Heat-bath dynamics of the 5-state Potts chain

Each site of an infinite chain has one of the colours a, b, c, d, e. A configuration's weight has a factor 1/4 for each pair of equal neighbours and 4 for each a. At rate 1 each site is redrawn given all the others. Bound the generator's gap Δ in equilibrium.

All bounds are rounded outwards (lower ones down, upper ones up). The percentage width comes from the printed bounds, as does the percentage after “at least”, which is rounded down.

Minus the generator is H = Σhᵢ, with projectors hᵢ = 1 − (conditional average over site i). In each context, with a dot for that site, the odds of a:b:c:d:e are
1:4:4:4:4 in a·a
4:1:4:4:4 in a·b b·a
4:4:1:4:4 in a·c c·a
4:4:4:1:4 in a·d d·a
4:4:4:4:1 in a·e e·a
64:1:16:16:16 in b·b
16:1:1:4:4 in b·c c·b
16:1:4:1:4 in b·d d·b
16:1:4:4:1 in b·e e·b
64:16:1:16:16 in c·c
16:4:1:1:4 in c·d d·c
16:4:1:4:1 in c·e e·c
64:16:16:1:16 in d·d
16:4:4:1:1 in d·e e·d
64:16:16:16:1 in e·e

Path coupling gives Δ ≥ κ if a one-site difference between two copies always heals faster, by κ, than it spreads. The difference heals at rate 1, and spreads at the total variation by which it shifts a neighbour's law. When the site beyond is a, b, c, d, e, that is:
difference | either side | worst total
a/b | 3/17, 636/1921, 84/221, 84/221, 84/221 | 168/221
a/c | 3/17, 84/221, 636/1921, 84/221, 84/221 | 168/221
a/d | 3/17, 84/221, 84/221, 636/1921, 84/221 | 168/221
a/e | 3/17, 84/221, 84/221, 84/221, 636/1921 | 168/221
b/c | 3/17, 303/2938, 303/2938, 3/26, 3/26 | 6/17
b/d | 3/17, 303/2938, 3/26, 303/2938, 3/26 | 6/17
b/e | 3/17, 303/2938, 3/26, 3/26, 303/2938 | 6/17
c/d | 3/17, 3/26, 303/2938, 303/2938, 3/26 | 6/17
c/e | 3/17, 3/26, 303/2938, 3/26, 303/2938 | 6/17
d/e | 3/17, 3/26, 3/26, 303/2938, 303/2938 | 6/17
So κ = 1 − 168/221 = 53/221.

H² is H plus anticommutators, and only nearby ones can be negative. They obey {hᵢ,hⱼ} ≥ −c(hᵢ + hⱼ), with c the largest canonical correlation below 1 between the two sites, given the rest. The leading cases, one for each nonzero value:
context | joint weights | c²
a··a | [[1,4,4,4,4], [4,1,4,4,4], [4,4,1,4,4], [4,4,4,1,4], [4,4,4,4,1]] | 9/289
a··b | [[16,4,16,16,16], [64,1,16,16,16], [64,4,4,16,16], [64,4,16,4,16], [64,4,16,16,4]] | (442x − 9)²(849082x² − 61389x + 324) = 0, x = 0.06657
b··b | [[256,64,256,256,256], [64,1,16,16,16], [256,16,16,64,64], [256,16,64,16,64], [256,16,64,64,16]] | 0.1423
b··c | [[64,64,16,64,64], [16,1,1,4,4], [64,16,1,16,16], [64,16,4,4,16], [64,16,4,16,4]] | 0.1352
So c ≤ 0.378: H² ≥ (1 − 2c)H gives Δ ≥ 0.244.

The transfer matrix on a, b, c, d, e is [[4,4,4,4,4], [16,1,4,4,4], [16,4,1,4,4], [16,4,4,1,4], [16,4,4,4,1]]/4. From (4x + 3)³(4x² − 17x − 51) = 0 its top eigenvalue is (17 + √1105)/8, with left vector (1, 0.3300, 0.3300, 0.3300, 0.3300) and right (1, 1.320, 1.320, 1.320, 1.320). Unrounded, these give P(a) = 0.365, P(b) = 0.159, P(c) = 0.159, P(d) = 0.159, P(e) = 0.159, which add up to 1 before rounding.

Upper bounds. A test function Σₓe^(ikx)uₓ gives Δ ≤ f/S, its Dirichlet form over its variance, per site. Below, [w] is 1 where the string w occurs and 0 elsewhere. S is the Fourier sum of the covariances at all distances, and both come from unrounded values. The best few distinct bounds from each length of string, with k the best multiple of π/2 or π/3 for each u:
u | mean | covariance at distance 0, 1, … | k | S | f | Δ ≤
[a] | 0.365 | 0.232, −0.0749, 0.0242 | π | 0.4530 | 0.1857 | 0.410
[b] | 0.159 | 0.134, −0.0189, 0.00321 | π | 0.180 | 0.127 | 0.706
[a] − [b] | 0.206 | 0.481, −0.131, 0.0395 | π | 0.859 | 0.405 | 0.472
[b] − [c] | 0 | 0.318, −0.0379, 0.00453 | π | 0.4039 | 0.3074 | 0.762
[aa] | 0.0581 | 0.0547, 0.00587, −0.00190 | π/2 | 0.0581 | 0.0921 | 1.59
[ab] | 0.0766 | 0.0708, −0.00587, 0.00190 | π | 0.0881 | 0.0955 | 1.09
Optimizing u on 2, 3, 4 sites (20, 100, 500 parameters, 2 s) gives Δ ≤ 0.410, 0.408, 0.408 at k = π.

Lower bounds. Let εₘ be the least nonzero level of m consecutive terms with the worst fixed boundary. Terms more than 1 apart commute, so their products are ≥ 0, and ‖h‖ ≤ 1. Squaring the block and adding its translates, as Knabe did, then gives Δ ≥ (mεₘ − 1)/(m − 1). Gosset and Mozgunov's weights j(m + 1 − j) on the terms give (25/18)(ε₃ − 3/10) at m = 3. A semidefinite program also finds a γ for which H² − γH splits into positive m-term pieces and positive distant products, so Δ ≥ γ.
m | largest matrix | εₘ ≥ | that boundary | Knabe | Gosset–Mozgunov | unknowns in the program | γ | seconds
2 | 25 | 0.6227 | b…b | 0.2454 | 0.2454 | 250 | 0.363 | 0.3
3 | 125 | 0.5441 | b…c | 0.316 | 0.339 | – | not run | 0.2

So 0.363 ≤ Δ ≤ 0.408, a width of 11% of the upper bound. The level ε₃ exceeds Δ by at least 33%.